A sum of squares for three coupled anharmonic coordinates

A particle in three dimensions has H = −∇² + V with V = 9x⁴ + x²y²/2 + y²z² + z⁴/4 + 9x² + y²/2 (ħ²/2m = 1). E₀ is its lowest energy. Enclose E₀ between a sum of squares and a Gaussian.

Bounds are rounded outwards (lower ones down, upper ones up). Gaps and percentages come from the rounded numbers as printed.

For any real vector field W, H = ΣAᵢ†Aᵢ + U with Aᵢ = ∂ᵢ + Wᵢ and U = V + div W − |W|². So E₀ ≥ min U.

W = (2x/3, 2y/3, 2z/3) has div W = 2 and |W|² = 4x²/9 + 4y²/9 + 4z²/9, so
  U = 9x⁴ + x²y²/2 + y²z² + z⁴/4 + 77x²/9 + y²/18 − 4z²/9 + 2
    = 9(x² − z²/9 + 7/81)² + (5/36)(z² − 44/45)² + x²y²/2 + 2x²z² + y²z² + 7x² + y²/18 + 9/5
and E₀ ≥ 9/5 = 1.8.

W = (7x/2, 7y/10, 3z/5) has div W = 24/5 and |W|² = 49x²/4 + 49y²/100 + 9z²/25, so
  U = 9x⁴ + x²y²/2 + y²z² + z⁴/4 − 13x²/4 + y²/100 − 9z²/25 + 24/5
    = 9(x² − z²/180 − 67/360)² + (899/3600)(z² − 47/62)² + x²y²/2 + x²z²/10 + y²z² + x²/10 + y²/100 + 2155/496
and E₀ ≥ 2155/496 > 4.34.

Upper bound. Let ψ² be Gaussian with variances (α, β, δ) and mean 0, so that its kinetic energy is 1/(4α) + 1/(4β) + 1/(4δ). Here ⟨V⟩ = 27α² + αβ/2 + βδ + 3δ²/4 + 9α + β/2. With α = 1/8, β = 1/2 and δ = 1/2, E₀ ≤ (2 + 1/2 + 1/2) + (27/64 + 1/32 + 1/4 + 3/16 + 9/8 + 1/4) = 337/64 < 5.27.

So 4.34 ≤ E₀ ≤ 5.27, a gap of 18% of the zero-point energy. Numerically (uncertified) E₀ ≈ 5.224. On the same scale the lower bounds 1.80 and 4.34 miss it by 66% and 17%, and the upper by 0.88%.